Casimir bounds for V₁₄ as a hexacapped hexagonal bipyramid

All 14 sites are V⁴⁺ (s = 1/2). H = Σ J Sᵢ·Sⱼ over 36 bonds (model values, cm⁻¹):
J = 200 on 7–13, 8–14, 9–13, 10–14, 11–13, 12–14
J = 120 on 1–7, 1–12, 1–13, 1–14, 2–7, 2–8, 2–13, 2–14, 3–8, 3–9, 3–13, 3–14, 4–9, 4–10, 4–13, 4–14, 5–10, 5–11, 5–13, 5–14, 6–11, 6–12, 6–13, 6–14
J = 20 on 1–2, 1–6, 2–3, 3–4, 4–5, 5–6
Bound E₀, the lowest of its 16,384 energies, by splitting H into solvable pieces.

Bounds are rounded outwards (lower ones down, upper ones up). Gaps, the slack and its shares come from the printed numbers.

If H is a sum of pieces, E₀ is at least the sum of their lowest eigenvalues. S(A) sums the spins on the sites A, so S(A)² = Σ s(s+1) + 2Σ Sᵢ·Sⱼ. Two such spins of sizes a and b, coupled to c (written a ⊗ b → c), have S(A)·S(B) = [c(c+1) − a(a+1) − b(b+1)]/2. Images are under the 12 symmetries generated by (2 6)(3 5)(7 12)(8 11)(9 10)(13 14) and (1 2)(3 6)(4 5)(8 12)(9 11).

Minimizing each bond, E₀ ≥ −6×20×(1/2)×(1/2 + 1) − 24×120×(1/2)×(1/2 + 1) − 6×200×(1/2)×(1/2 + 1) = −3150. That would need S₁₃·S(1…7,9,11) = −9×0.75 = −6.75, below its minimum −2.75.

A star is a site with some of its neighbours. A linear program shares the couplings among stars:
  100 S₁₃·S(1…7,9,11) ≥ −100×(1/2)×(9/2 + 1) = −275; likewise S₁₄·S(1…6,8,10,12)
  10 S₁·S(2,7,12,13,14) ≥ −10×(1/2)×(5/2 + 1) = −17.5 [12 images]
  100 S₇·S(1,2,13) ≥ −100×(1/2)×(3/2 + 1) = −125 [6 images]
Pairs in several pieces get their full J: 2×10 = 20 on 1–2; 100 + 2×10 = 120 on 1–7, 1–13; 2×100 = 200 on 7–13 (and pairs equivalent by symmetry). So E₀ ≥ −2×275 − 12×17.5 − 6×125 = −1510. No weights do better: ⟨Sᵢ·Sⱼ⟩ = −0.25 on 1–2; −11/24 on 1–7; −7/24 on 1–13; −1/3 on 7–13 (and images) obeys all such inequalities at this energy. But it makes S(1,2,7,13)² = 3 + 2×(−0.25 − 2×11/24 − 2×7/24 − 1/3) = −7/6, below its minimum 0.

Adding triangles and tetrahedra:
  20 S₁₃·S(1…6) ≥ −20×(1/2)×(3 + 1) = −40; likewise S₁₄·S(1…6)
  10 S(1,2,7)² ≥ 10×(1/2)×(3/2) = 7.5; likewise S(1,6,12)², S(2,3,8)², S(3,4,9)², S(4,5,10)² and S(5,6,11)²
  50 S(1,7,13)² ≥ 50×(1/2)×(3/2) = 37.5 [12 images]
Pairs in several pieces get their full J: 100 + 20 = 120 on 1–7, 1–13; 2×100 = 200 on 7–13 (and pairs equivalent by symmetry). Subtract the squares' s(s+1) terms, 1980×0.75 = 1485. So E₀ ≥ −2×40 + 6×7.5 + 12×37.5 − 1485 = −1070. Bicliques such as S(13,14)·S(1…6) gain nothing.

S(A)², S(B)² and S(A)·S(B) commute, so mixed pieces are solvable too, bonded or not:
  (575/11) S₁₃·S(1…7,9,11) + (115/22) S(1…7,9,11)² is least at 1/2 ⊗ 5/2 → 2: (575/11)×(−7/4) + (115/22)×(35/4) = −4025/88 [2 images]
  −(115/11) S(1,2,7)·S(3,4,9) + (115/33) S(1,2,7)² + (115/33) S(3,4,9)² is least at 3/2 ⊗ 3/2 → 3: −(115/11)×(9/4) + (115/33)×(15/4) + (115/33)×(15/4) = 115/44 [6 images]
  2 S(7,13)·S(1,2,3,6) + 3 S(7,13)² is least at 1 ⊗ 2 → 1: 2×(−3) + 3×2 = 0 [6 images]
  −2 S(1,4)·S(2,3,8) + (2/3) S(2,3,8)² is least at 1 ⊗ 3/2 → 5/2: −2×(3/2) + (2/3)×(15/4) = −1/2 [6 images]
  (471/11) S₇·S(1,2,13) + (157/22) S(1,2,13)² is least at 1/2 ⊗ 3/2 → 1: (471/11)×(−5/4) + (157/22)×(15/4) = −2355/88 [6 images]
  −8 S₁·S(2,6) + 2 S(2,6)² is least at 1/2 ⊗ 1 → 3/2: −8×(1/2) + 2×2 = 0 [6 images]
  (272/11) S(1,7,13)² ≥ (272/11)×(1/2)×(3/2) = 204/11 [12 images]
Pairs in several pieces get their full J: 157/11 + 2×115/11 + 2×230/33 + 4/3 − 2×2 − 2×8 − 115/11 = 20 on 1–2; 2×115/11 + 4 − 2×2 − 2×115/11 = 0 on 1–3; 2×115/11 − 2×115/11 = 0 on 1–4; 544/11 + 471/11 + 115/11 + 2×230/33 + 2 + 4/3 = 120 on 1–7; 115/11 + 2 − 2 − 115/11 = 0 on 1–8; 115/11 − 115/11 = 0 on 1–9, 7–9; 575/11 + 544/11 + 157/11 + 2×2 = 120 on 1–13; 575/11 + 2×544/11 + 471/11 + 6 = 200 on 7–13 (and pairs equivalent by symmetry). Subtract the squares' s(s+1) terms, (14412/11)×(3/4) = 10809/11. So E₀ ≥ −2×4025/88 + 6×115/44 − 6×1/2 − 6×2355/88 + 12×204/11 − 10809/11 = −10994/11.

Any state's mean energy bounds E₀ from above. A collinear state with 7…14 down frustrates 1–2, 1–6, 2–3, 3–4, 4–5, 5–6, 7–13, 8–14, 9–13, 10–14, 11–13, 12–14 and gives −24×30 + 6×5 + 6×50 = −390. In a coupled state Sᵢ acts as gᵢS(A) (projection theorem), with g = 1 at first. Joining A to B adds the energy K times the product S(A)·S(B), where K = Σ J gᵢgⱼ over the bonds between them:
  Align S(1,2) to 1: g = 1/2, inner bonds 20×0.25 = 5.
  Align S(4,5) to 1: g = 1/2, inner bonds 20×0.25 = 5.
  Align S(7,14) to 1: g = 1/2.
  Align S(9,11) to 1: g = 1/2.
  S₆ with S₁₂, 1/2 ⊗ 1/2 → 0: product (0 − 0.75 − 0.75)/2 = −0.75, K = 120, energy −90.
  S₃ with S₈, 1/2 ⊗ 1/2 → 0: product (0 − 0.75 − 0.75)/2 = −0.75, K = 120, energy −90.
  S(4,5) with S₁₀, 1 ⊗ 1/2 → 1/2: product (0.75 − 2 − 0.75)/2 = −1, K = 2×120×(1/2) = 120, energy −120; g scales by (2 − 1)/0.75 = 4/3 and −1/3.
  S(1,2) with S(7,14), 1 ⊗ 1 → 0: product (0 − 2 − 2)/2 = −2, K = 4×120×(1/2)×(1/2) = 120, energy −240.
  S(4,5,10) with S(9,11), 1/2 ⊗ 1 → 1/2: product (0.75 − 0.75 − 2)/2 = −1, K = 2×120×(1/2)×(2/3) = 80, energy −80; g scales by (0.75 − 1)/0.75 = −1/3 and 4/3.
  S(4,5,9,10,11) with S₁₃, 1/2 ⊗ 1/2 → 0: product (0 − 0.75 − 0.75)/2 = −0.75, K = 2×120×(−2/9) + 2×200×(2/3) = 640/3, energy −160.
So E₀ ≤ 2×5 − 2×90 − 120 − 240 − 80 − 160 = −770, with S = 0.

method | certified E₀ | relative gap to −842.37
36 bonds | ≥ −3150.00 | 274%
+ 1370 stars | ≥ −1510.00 | 79%
+ 36 triangles and tetrahedra | ≥ −1070.00 | 27%
+ 129 bicliques | ≥ −1070.00 | 27%
44 pieces as above | ≥ −999.46 | 19%
best mixed pieces found on pairs, ≤ 6 connected sites, stars or bicliques (0.2 s) | ≥ −999.06 | 19%
SDP, ⟨O†O⟩ ≥ 0 for O linear in the spins (13 moments, <0.1 s) | ≥ −1458.01 | 73%
SDP, O quadratic (297 moments, 0.3 s) | ≥ −899.21 | 6.7%
collinear | ≤ −390.00 | 54%
coupled | ≤ −770.00 | 8.6%
diagonalization (blocks ≤ 1001, 0.9 s) | −842.38 to −842.37 | 0

Uncertified ⟨Sᵢ·Sⱼ⟩, averaged over images, in the ground state (coupled state in brackets): 0.134 (0.083) on 1–2, −0.393 (−0.347) on 1–7, −0.072 (−0.056) on 1–13, −0.157 (−0.167) on 7–13. The last split's slack, −842.37 + 999.46 = 157.09, divides among its pieces by how far their means in that state (from unrounded correlations) exceed their minima:
piece | mean | minimum | share with images
(272/11) S(1,7,13)² | 24.86 | 204/11 | 48%
(575/11) S₁₃·S(1…7,9,11) + (115/22) S(1…7,9,11)² | −29.5 | −4025/88 | 21%
−(115/11) S(1,2,7)·S(3,4,9) + (115/33) S(1,2,7)² + (115/33) S(3,4,9)² | 5.6 | 115/44 | 11%
(471/11) S₇·S(1,2,13) + (157/22) S(1,2,13)² | −24.5 | −2355/88 | 9%
2 S(7,13)·S(1,2,3,6) + 3 S(7,13)² | 1.2 | 0 | 5%
−8 S₁·S(2,6) + 2 S(2,6)² | 0.85 | 0 | 3%
−2 S(1,4)·S(2,3,8) + (2/3) S(2,3,8)² | 0.33 | −0.5 | 3%

Diagonalization finds S = 0 for the ground state. It puts other total spins, led by 1, above −835.84, so at least 6.53 cm⁻¹ higher.